Inner projections for two particles in a two-dimensional trap, with dipolar repulsion

Two particles in ℝ² have H = ½(p₁² + p₂² + r₁² + r₂²) + V in oscillator units, with V = 30/r³ at distance r. E is the lowest level with relative angular momentum 3 (as for polarized fermions) and an unexcited centre of mass.

Bounds are rounded outwards (lower ones down, upper ones up). Gaps come from the printed numbers.

Write the state as f(r) times the free r³ exp(−r²/4). On f, H = 5 + K + V, and means ⟨…⟩ have the weight r⁷ exp(−r²/2). Here Krᵏ = k rᵏ − k(k + 6) rᵏ⁻², so Kr = −7/r + r and Kr² = −16 + 2r². Its levels are 0, 2, 4, … ⟨Krᵏ⟩ = 0 and ⟨r⟩ = μ = (35/16)√(π/2) ≈ 2.741625 give ⟨r⁻¹⟩ = (1/7)μ, ⟨r²⟩ = 8, ⟨r³⟩ = 9μ, ⟨r⁴⟩ = 80, ⟨r⁵⟩ = 99μ, ⟨r⁶⟩ = 960 and ⟨r⁷⟩ = 1287μ.

Schwarz's inequality gives V ≥ |g⟩⟨g|/⟨g²/V⟩ for any g. Choosing g = (K − ε)f makes this weaker repulsion solvable: it lifts as many of K's levels above ε as the quadratic form G = ⟨fg⟩ + ⟨g²/V⟩ has negative directions. Try f = 1, with Kf = 0 and 1/V = r³/30:
⟨r³f²⟩ = ⟨r³⟩ = 9μ.
So G ≈ 0.82249ε² − ε, negative from 0 to 1.216. Hence E − 5 ≥ 1.215.

At ε = 1.421, one level must be lifted:
f = 1 − 0.73r − 0.19r²
g = 5.11/r + 1.619 + 0.30733r − 0.11001r²
⟨fg⟩ ≈ ⟨5.11/r − 2.1113 − 1.84544r − 0.6419709r² + 0.0219146r³ + 0.0209019r⁴⟩ ≈ −8.09230
⟨g²/V⟩ ≈ ⟨0.87040333r + 0.55153933r² + 0.19206912r³ − 0.0043055887r⁴ − 0.008725355r⁵ − 0.0022539582r⁶ + 0.00040340667r⁷⟩ ≈ 8.08479.
G ≈ −0.00751 < 0, so E − 5 ≥ 1.421. Bazley's projection on 1, 2, 4, 8 and 16 of K's eigenfunctions gives 1.215, 1.4140, 1.42354, 1.423610 and 1.4236731.

Building f from the first n of 1, r, r², …, with Rayleigh–Ritz in the same, encloses E − 5. Gaps are relative to V's shift of this level, about 1.42.
n | lower | upper | gap | time
2 | 1.402 | 1.445 | 3.0% | 9 ms
3 | 1.4219 | 1.4248 | 0.20% | 10 ms
4 | 1.42344 | 1.42377 | 0.023% | 10 ms
6 | 1.4236780 | 1.4236815 | 0.00025% | 20 ms
8 | 1.4236790 | 1.4236805 | 0.00011% | 40 ms
12 | 1.423679803 | 1.423679816 | 9.2×10⁻⁷% | 80 ms
So 6.423679803 ≤ E ≤ 6.423679816.